Landau levels with both Rashba and Dresselhaus coupling

An electron in the continuum plane has H = ½π² + (σ_xπ_y − σ_yπ_x) + 0.3(σ_xπ_x − σ_yπ_y) + σ_z, with π = p + (−y, x) for a field B = 2, Pauli matrices σ and ħ = m = e = 1. With n the Landau index, the parity (−1)ⁿσ_z is conserved. Enclose E, the third Landau level of parity −1.

Bounds, including intermediate ones, are rounded outwards (lower ones down, upper ones up). Relative gaps come from the printed numbers.

The state (n, σ_z) has energy 2(n + ½) + σ_z. The Rashba term joins (n, ↑) to (n + 1, ↓), with the squared element 2·2·1²(n + 1) = 4(n + 1). The Dresselhaus term joins (n, ↓) to (n + 1, ↑), with 0.36(n + 1). The sector is a chain with energies aᵢ and bonds bᵢ from i to i + 1:
i | n, spin | aᵢ | bᵢ²
0 | 0, ↓ | 0 | 0.36
1 | 1, ↑ | 4 | 8
2 | 2, ↓ | 4 | 1.08
3 | 3, ↑ | 8 | 16
4 | 4, ↓ | 8 | 1.8
5 | 5, ↑ | 12 | 24
6 | 6, ↓ | 12 | 2.52
7 | 7, ↑ | 16 | 32
8 | 8, ↓ | 16 | 3.24
9 | 9, ↑ | 20 | 40
10 | 10, ↓ | 20 | 3.96
11 | 11, ↑ | 24 | 48

Cutting the chain gives upper bounds. For lower bounds, Cauchy–Schwarz trades each bond b of the tail for shifts −w and −b²/w of its two sites. If the tail then stays above ε, there are at most as many levels below ε as negative pivots dᵢ = aᵢ − ε − bᵢ²/dᵢ₊₁.

Keep 5 sites, with w alternating between 0.36 and 3.1 from b₄ on. Site 5 becomes 12 − 3.1 − 1.8/0.36 ≥ 3.90, and site 6 becomes 12 − 0.36 − 24/3.1 ≥ 3.89. Every two sites these rise by 2.0 and 1.4. At ε = 3.83:
  d₄ = 4.17 − 0.36 ≈ 3.81
  d₃ = 4.17 − 16/3.81 ≈ −0.029475
  d₂ = 0.17 + 1.08/0.029475 ≈ 36.81
  d₁ = 0.17 − 8/36.81 ≈ −0.0473
  d₀ = −3.83 + 0.36/0.0473 ≈ 3.8
With two negative pivots, E ≥ 3.83. The plain cut at ε = 4.01 has
  d₄ = 3.99
  d₃ = 3.99 − 16/3.99 ≈ −0.02003
  d₂ = −0.01 + 1.08/0.02003 ≈ 53.9
  d₁ = −0.01 − 8/53.9 ≈ −0.158
  d₀ = −4.01 + 0.36/0.158 ≈ −1.7
With three negative pivots, E ≤ 4.01.

Keep 10 sites, with w alternating between 2.6 and 0.23 from b₉ on. Site 10 becomes 20 − 0.23 − 40/2.6 ≥ 4.3853846, and site 11 becomes 24 − 2.6 − 3.96/0.23 ≥ 4.1826086. Every two sites these rise by 0.92 and 0.87. At ε = 3.8371105:
  d₉ = 16.1628895 − 2.6 ≈ 13.5628895
  d₈ = 12.1628895 − 3.24/13.5628895 ≈ 11.92400235
  d₇ = 12.1628895 − 32/11.92400235 ≈ 9.479226829
  d₆ = 8.1628895 − 2.52/9.479226829 ≈ 7.89704503341
  d₅ = 8.1628895 − 24/7.89704503341 ≈ 5.12377804775
  d₄ = 4.1628895 − 1.8/5.12377804775 ≈ 3.81158622667
  d₃ = 4.1628895 − 16/3.81158622667 ≈ −0.0348379154
  d₂ = 0.1628895 + 1.08/0.0348379154 ≈ 31.163596
  d₁ = 0.1628895 − 8/31.163596 ≈ −0.09382028
  d₀ = −3.8371105 + 0.36/0.09382028 ≈ 0.000013
With two negative pivots, E ≥ 3.8371105. The plain cut at ε = 3.8371136 has
  d₉ = 16.1628864
  d₈ = 12.1628864 − 3.24/16.163 ≈ 11.96243
  d₇ = 12.1628864 − 32/11.96243 ≈ 9.48784
  d₆ = 8.1628864 − 2.52/9.48784 ≈ 7.897283
  d₅ = 8.1628864 − 24/7.897283 ≈ 5.123867
  d₄ = 4.1628864 − 1.8/5.123867 ≈ 3.8115892
  d₃ = 4.1628864 − 16/3.8115892 ≈ −0.03483774
  d₂ = 0.1628864 + 1.08/0.03483774 ≈ 31.16375
  d₁ = 0.1628864 − 8/31.16375 ≈ −0.0938221
  d₀ = −3.8371136 + 0.36/0.0938221 ≈ −0.000065
With three negative pivots, E ≤ 3.8371136.

In exact arithmetic, with gaps relative to the cyclotron energy 2:
sites | first w | lower | upper | relative gap | seconds
3 | 1.06 | 2.9 | 6.9 | 2.0 | 0.03
4 | 4.3 | 3.6 | 6.6 | 1.5 | 0.03
5 | 0.36 | 3.83 | 4.01 | 0.090 | 0.04
6 | 3.1 | 3.835 | 3.900 | 0.033 | 0.04
8 | 2.7 | 3.83710 | 3.83783 | 3.7e-4 | 0.03
10 | 2.6 | 3.8371105 | 3.8371136 | 1.6e-6 | 0.03
12 | 2.5 | 3.8371106418 | 3.8371106478 | 3.0e-9 | 0.04

The eigenstate's weights on sites 0 to 9 are about 0.0014, 0.0581, 4.8e-4, 0.4259, 0.4691, 0.0321, 0.0124, 3.5e-4, 7.8e-5 and 1.4e-6 (uncertified). They give ⟨σ_z⟩ ≈ 0.033.

The first three levels of each parity:
parity | level | lower | upper
+1 | 1 | −0.09062 | −0.09061
+1 | 2 | 2.35544 | 2.35545
+1 | 3 | 4.05244 | 4.05245
−1 | 1 | −0.16651 | −0.16650
−1 | 2 | 1.18690 | 1.18691
−1 | 3 | 3.83711 | 3.83712
The ground level has parity −1, and the first gap lies between 0.07588 and 0.07590, against 2 without spin–orbit coupling.